Ba³²⁺ with a weaker or stronger exclusion principle

Ba³²⁺ (chromium-like barium) has 24 electrons and a fixed nucleus, with H = Σᵢ(−½∇ᵢ² − 56/rᵢ) + W (continuum, nonrelativistic, atomic units), where W sums 1/rᵢⱼ over 276 pairs. Suppose that the electrons were fermions with g spin states: g = 2 is the real case, and g = 24 has the same lowest energy as bosons. Bound the lowest energy E(g) for g = 1, 2, 3, 5, 6 and 24.

Bounds on energies and on their ratios are rounded outwards (lower ones down, upper ones up). Gaps and percentages come from the printed numbers.

Without W, shell n holds gn² particles at −1568/n²:

g | shell populations | Σ 1/(2n²) | E(g) ≥
1 | 1, 4, 9, 10 | 29/16 | −5684
2 | 2, 8, 14 | 25/9 | −8712
3 | 3, 12, 9 | 7/2 | −10976
5 | 5, 19 | 39/8 | −15288
6 | 6, 18 | 21/4 | −16464
24 | 24 | 12 | −37632

Smearing the 24 electrons to Gaussians of width s lowers their repulsion, and their difference from a screening charge (charges q shaped like exp(−r²/a²)) has a positive Coulomb energy. Dropping that square gives Onsager's inequality W ≥ Σᵢu(rᵢ) − D, with u(r) = maxₛ[Σq erf(r/√(a² + s²))/r − 1/(√(2π)s)] and D = ΣΣqq′/√(π(a² + a′²)). That leaves independent electrons, whose lowest levels we add up. This holds for every g, with g(2l + 1) places in each level of −½∇² − 56/r + u.

For g = 1, (q, a) = (1, 0.035), (3, 0.081), (7.8, 0.18), (12.2, 0.44) gives D ≤ 895.02 and, per electron, the lower bounds 1s −1442.89, 2s −292.39, 2p³ −287.01, 3s −103.70, 3p³ −100.81, 3d⁵ −95.11, 4s −49.43, 4p³ −47.98, 4d⁵ −45.25, 4f −41.70, so E(1) ≥ −3939.31 − 895.02 ≥ −4835. Hartree–Fock for 1s 2s 2p³ 3s 3p³ 3d⁵ 4s 4p³ 4d⁵ 4f gives E(1) ≤ −4773.

For g = 2, (q, a) = (2, 0.028), (7, 0.086), (14.8, 0.24) gives D ≤ 1419.83 (the unrounded sum of self-energies near 57.0, 227, 364 and cross terms near 175, 138, 459) and, per electron, the lower bounds 1s² −1378.35, 2s² −258.77, 2p⁶ −248.79, 3s² −90.09, 3p⁶ −85.85, 3d⁶ −78.16, so E(2) ≥ −5931.22 − 1419.83 ≥ −7352. Hartree–Fock for [Ar] 3d⁶ gives E(2) ≤ −7221.

For g = 3, (q, a) = (2.1, 0.022), (6.2, 0.065), (6.2, 0.12), (9.4, 0.27) gives D ≤ 1768.19 and, per electron, the lower bounds 1s³ −1332.05, 2s³ −242.80, 2p⁹ −229.21, 3s³ −86.53, 3p⁶ −81.72, so E(3) ≥ −7537.35 − 1768.19 ≥ −9306. Hartree–Fock for 1s³ 2s³ 2p⁹ 3s³ 3p⁶ gives E(3) ≤ −9120.

For g = 5, (q, a) = (3.3, 0.02), (6.6, 0.061), (14, 0.12) gives D ≤ 2739.59 and, per electron, the lower bounds 1s⁵ −1245.75, 2s⁵ −209.00, 2p¹⁴ −190.10, so E(5) ≥ −9935.15 − 2739.59 ≥ −12675. Hartree–Fock for 1s⁵ 2s⁵ 2p¹⁴ gives E(5) ≤ −12365.

For g = 6, (q, a) = (1.8, 0.015), (3.6, 0.029), (10.1, 0.082), (8.5, 0.14) gives D ≤ 2869.57 and, per electron, the lower bounds 1s⁶ −1228.57, 2s⁶ −207.31, 2p¹² −188.08, so E(6) ≥ −10872.24 − 2869.57 ≥ −13742. Hartree–Fock for 1s⁶ 2s⁶ 2p¹² gives E(6) ≤ −13406.

For g = 24, (q, a) = (3.7, 0.012), (12.5, 0.024), (7.8, 0.046) gives D ≤ 8330.40 (the unrounded sum of self-energies near 455, 2597, 528 and cross terms near 1945, 685, 2120) and, per electron, the lower bounds 1s²⁴ −893.31, so E(24) ≥ −21439.44 − 8330.40 ≥ −29770. Hartree–Fock for 1s²⁴ gives E(24) ≤ −28680. By hand, 24 copies of exp(−ζr) with ζ = 56 − 5 × 23/16 = 48.8125 give −24ζ²/2 ≤ −28591.

Each gap, split by evaluating the steps in the determinant, against its exchange and self-interaction energy X (uncertified):

g | gap | gap/upper bound's size | smearing loss | dropped square | the rest | X | gap/X
1 | 62 | 1.3% | 23 | 37 | 2 | 112 | 0.55
2 | 131 | 1.8% | 58 | 70 | 3 | 144 | 0.91
3 | 186 | 2.0% | 85 | 99 | 2 | 161 | 1.2
5 | 310 | 2.5% | 142 | 164 | 4 | 202 | 1.5
6 | 336 | 2.5% | 153 | 180 | 3 | 209 | 1.6
24 | 1090 | 3.8% | 456 | 624 | 10 | 358 | 3.0

Thomas–Fermi theory would make E proportional to g^(2/3), which ratios of the bounds can test.

g | (g/2)^(2/3) | E(g)/E(2), certified | that scaling is
1 | 0.630 | 0.649 to 0.670 | too small
3 | 1.310 | 1.240 to 1.289 | too large
5 | 1.842 | 1.681 to 1.756 | too large
6 | 2.080 | 1.823 to 1.904 | too large
24 | 5.241 | 3.900 to 4.123 | too large

So the exclusion principle costs Ba³²⁺ between 21328 and 22549 hartree.